Rabi model: fifth level of a sector

A doublet (σz = ±1, σ₊ = σ₋† = |↑⟩⟨↓|) couples to an untruncated oscillator a. In units of a's quantum,
H = a†a + 0.1σz + 1.5(a + a†)(σ₊ + σ₋).
Enclose the fifth-lowest eigenvalue E among the states that H connects to |0,↓⟩ (no quanta).

Bounds are rounded outwards (lower ones down, upper ones up). Gaps come from the printed numbers.

aσ₊ annihilates |0,↓⟩, and a†σ₊ and a†σ₋ alternately generate |0,↓⟩, |1,↑⟩, |2,↓⟩, |3,↑⟩, |4,↓⟩, …. In this chain d(n) = ⟨n|H|n⟩ and β(n) = ⟨n−1|H|n⟩², counting sites from 0.
|2j,↓⟩: d(2j) = 2j − 0.1, β(2j) = 2.25(2j).
|2j+1,↑⟩: d(2j+1) = (2j+1) + 0.1 = 2j + 1.1, β(2j+1) = 2.25(2j+1).
Thus d = −0.1, 1.1, 1.9, 3.1, 3.9, 5.1, 5.9, 7.1, … and β = 0, 2.25, 4.5, 6.75, 9, 11.25, 13.5, 15.75, ….

For any weight q > 0, a link can lower the energy by at most qψ(n)² + (β/q)ψ(n−1)², by a completed square. So H ≥ diag R, with R(n) = d(n) − q(n) − β(n+1)/q(n+1) and q(0) = 0. For the tail, q(2j) = 0.5(2j) and q(2j+1) = 0.5(2j+1) give
R(2j) = 2j − 0.1 − 0.5(2j) − 4.5 = j − 4.6,
R(2j+1) = 2j + 1.1 − 0.5(2j+1) − 4.5 = j − 3.9.
Beyond site 19, R(n) ≥ R(20) = 5.4 ≥ x = 1.754, so there the pivots of H − x, eliminated inwards by p(n) = d(n) − x − β(n+1)/p(n+1), are at least q(n). From q(20) = 10, rounding down:
p(19): 17.346 − 45/10 → 12.846
p(18): 16.146 − 42.75/12.846 → 12.818
p(17): 15.346 − 40.5/12.818 → 12.186
p(16): 14.146 − 38.25/12.186 → 11.007
p(15): 13.346 − 36/11.007 → 10.075
p(14): 12.146 − 33.75/10.075 → 8.796
p(13): 11.346 − 31.5/8.796 → 7.764
p(12): 10.146 − 29.25/7.764 → 6.378
p(11): 9.346 − 27/6.378 → 5.112
p(10): 8.146 − 24.75/5.112 → 3.304
p(9): 7.346 − 22.5/3.304 → 0.536
p(8): 6.146 − 20.25/0.536 → −31.634
p(7): 5.346 + 18/31.634 → 5.915
p(6): 4.146 − 15.75/5.915 → 1.483
p(5): 3.346 − 13.5/1.483 → −5.758
p(4): 2.146 + 11.25/5.758 → 4.099
p(3): 1.346 − 9/4.099 → −0.85
p(2): 0.146 + 6.75/0.85 → 8.087
p(1): −0.654 − 4.5/8.087 → −1.211
p(0): −1.854 + 2.25/1.211 → 0.003
With four negative pivots, Sylvester's law of inertia allows at most four levels below x, so E ≥ 1.754.

Cutting the chain after site 19 can only raise each level (Ritz). At x = 1.756, rounding up:
p(19): 17.344 → 17.344
p(18): 16.144 − 42.75/17.344 → 13.68
p(17): 15.344 − 40.5/13.68 → 12.384
p(16): 14.144 − 38.25/12.384 → 11.056
p(15): 13.344 − 36/11.056 → 10.088
p(14): 12.144 − 33.75/10.088 → 8.799
p(13): 11.344 − 31.5/8.799 → 7.765
p(12): 10.144 − 29.25/7.765 → 6.378
p(11): 9.344 − 27/6.378 → 5.111
p(10): 8.144 − 24.75/5.111 → 3.302
p(9): 7.344 − 22.5/3.302 → 0.53
p(8): 6.144 − 20.25/0.53 → −32.063
p(7): 5.344 + 18/32.063 → 5.906
p(6): 4.144 − 15.75/5.906 → 1.478
p(5): 3.344 − 13.5/1.478 → −5.789
p(4): 2.144 + 11.25/5.789 → 4.088
p(3): 1.344 − 9/4.088 → −0.857
p(2): 0.144 + 6.75/0.857 → 8.021
p(1): −0.656 − 4.5/8.021 → −1.217
p(0): −1.856 + 2.25/1.217 → −0.007
Five are negative, so E < 1.756.

Likewise, with more digits and enough sites to converge, for levels 1 to 6:
level | uncoupled | lower | upper
1 | −0.1 | −2.2524 | −2.2523
2 | 1.1 | −1.2608 | −1.2607
3 | 1.9 | −0.2780 | −0.2779
4 | 3.1 | 0.7214 | 0.7215
5 | 3.9 | 1.7548 | 1.7549
6 | 5.1 | 2.7732 | 2.7733
Levels 2 and 3 stay at least 0.982 apart.

Levels 4 to 6 have the mean spacing D ≈ 1.03. Each row is a separate certificate, whose pivots keep more digits than the worked ones.
last site kept | lower (pivots) | upper (chain cut there) | gap/D | time
4 | −1.90 (tail) | 7.26 | 8.9 | 3 ms
7 | −0.60 (tail) | 3.55 | 4.0 | 4 ms
10 | 1.10 (tail) | 2.29 | 1.2 | 4 ms
14 | 1.732 | 1.786 | 0.052 | 5 ms
18 | 1.75467 | 1.75504 | 3.6e-4 | 4 ms
23 | 1.754831972 | 1.754832038 | 6.4e-8 | 5 ms
(tail): set by the least R further out.

The uncertified eigenvector's largest weights are 15% on |1,↑⟩, 12% on |10,↓⟩ and 12% on |11,↑⟩, with ⟨a†a⟩ ≈ 6.48 and ⟨σz⟩ ≈ 0.044.